Certified correlations of a spin-½ Heisenberg strip with three sites, one triangle and six squares per cell

Each cell n ∈ ℤ has spins aₙ, bₙ and cₙ of length ½ (ħ = 1), and

H = Σₙ [aₙ·bₙ − 1.5 (aₙ·cₙ + bₙ·cₙ) + aₙ·aₙ₊₁ + bₙ·cₙ₊₁ + cₙ·bₙ₊₁ + cₙ·aₙ₊₂].

Bound the mean of O = aₙ·cₙ, averaged over n, in every ground state, and then other correlations.

Bounds are rounded outwards (lower ones down, upper ones up). Widths come from the printed bounds.

The spectrum of O runs from −0.75 to 0.25. A matrix-product state of bond dimension χ = 48 has energy at most U = −1.8695 per cell. A ground state of H is a trial state for H + tΣₙO, so if that operator's energy is at least L(t), then t⟨O⟩ ≥ L(t) − U.

For t = 2, that operator is the sum of the translates of

K = 0.5 a₂·b₂ + 0.5 a₃·b₃ + 0.5 a₃·c₃ + 0.5 a₂·a₃ + 0.5 a₃·a₄ − 1.5 b₂·c₂ + b₂·c₃ + 0.75 c₁·b₂ + 0.25 c₂·b₃ + 0.75 c₁·a₃ + 0.25 c₂·a₄.

The lowest sectors of K begin at −2.075 for total spin 0, −2.4215 for 1 and −1.929 for 2. So ⟨O⟩ ≥ (−2.422 + 1.8695)/2 ≥ −0.277.

For t = −2, take

K = 0.7 a₂·b₂ + 0.3 a₃·b₃ − 1.3 a₂·c₂ − 2.2 a₃·c₃ + 0.5 a₂·a₃ + 0.5 a₃·a₄ − b₂·c₂ − 0.5 b₃·c₃ + b₂·c₃ + 0.9 c₁·b₂ + 0.1 c₂·b₃ + 0.7 c₁·a₃ + 0.3 c₂·a₄.

The lowest sectors of K begin at −2.233 for total spin 0, −2.2464 for 1 and −2.090 for 2. So ⟨O⟩ ≤ (−2.247 + 1.8695)/(−2) ≤ 0.189.

Averaged over translations, any state's density matrix on the consecutive sites a₁, b₁, c₁, a₂, b₂, c₂, a₃, b₃, c₃, a₄, b₄ (written a₁…b₄) has equal marginals on its first and last eight spins. Minimizing the energy over all such matrices, at round values of t picked with hindsight from the optimization below, gives:

t | L(t) | ⟨O⟩
−2 | −2.009 | ≤ 0.070
−1 | −1.919 | ≤ 0.050
−0.5 | −1.916 | ≤ 0.093
0.5 | −1.990 | ≥ −0.241
1 | −2.068 | ≥ −0.199
2 | −2.309 | ≥ −0.220

With t optimized for each side, and shown rounded, the interval closes as follows. Each row rests on separate certificates, which are not printed. Widths are fractions of the operator's spectral range.

best cluster tried of each length, by L(0) | L(0) | best t (lower, upper) | ⟨O⟩ | width | time
b₁…a₃ | −2.421 | 3.09, −8.0 | −0.463 to 0.233 | 70% | 0.07 s
c₁…c₃ | −2.158 | 2.25, −2.84 | −0.336 to 0.185 | 52% | 0.1 s
c₁…a₄ | −2.023 | 1.53, −1.69 | −0.256 to 0.149 | 41% | 0.2 s
b₁…a₄ | −1.950 | 1.15, −1.15 | −0.200 to 0.079 | 28% | 0.3 s
a₁…a₄ | −1.940 | 1.1, −1.1 | −0.199 to 0.051 | 25% | 0.9 s
a₁…b₄ | −1.940 | 1.11, −1.183 | −0.198 to 0.047 | 25% | 2 s

Without any U, a₁…b₄ allows −0.75 to 0.25; with U = −1.24999 (χ = 1), −0.461 to 0.25; with U = −1.546 (χ = 2), −0.369 to 0.214; with U = −1.768 (χ = 4), −0.269 to 0.118; with U = −1.847 (χ = 8), −0.217 to 0.065.

The same method bounds other means. The last two columns, from the density matrix that gives L(0) and from the trial state, are uncertified.

operator | spectral range | proved on a₁…b₄ | width | at L(0) | trial state
aₙ·bₙ | 1 | −0.467 to −0.112 | 36% | −0.312 | −0.276
aₙ·cₙ | 1 | −0.198 to 0.047 | 25% | −0.073 | −0.050
aₙ·aₙ₊₁ | 1 | −0.464 to −0.191 | 27% | −0.345 | −0.320
bₙ·cₙ | 1 | 0.090 to 0.237 | 15% | 0.184 | 0.190
bₙ·cₙ₊₁ | 1 | −0.545 to −0.199 | 35% | −0.380 | −0.316
cₙ·bₙ₊₁ | 1 | −0.545 to −0.199 | 35% | −0.380 | −0.376
cₙ·aₙ₊₂ | 1 | −0.526 to −0.135 | 39% | −0.357 | −0.371
cₙ·aₙ₊₁ | 1 | 0.046 to 0.230 | 18% | 0.173 | 0.173
bₙ·aₙ₊₁ | 1 | 0.062 to 0.240 | 18% | 0.189 | 0.200

The sign of ⟨aₙ·cₙ⟩ stays open.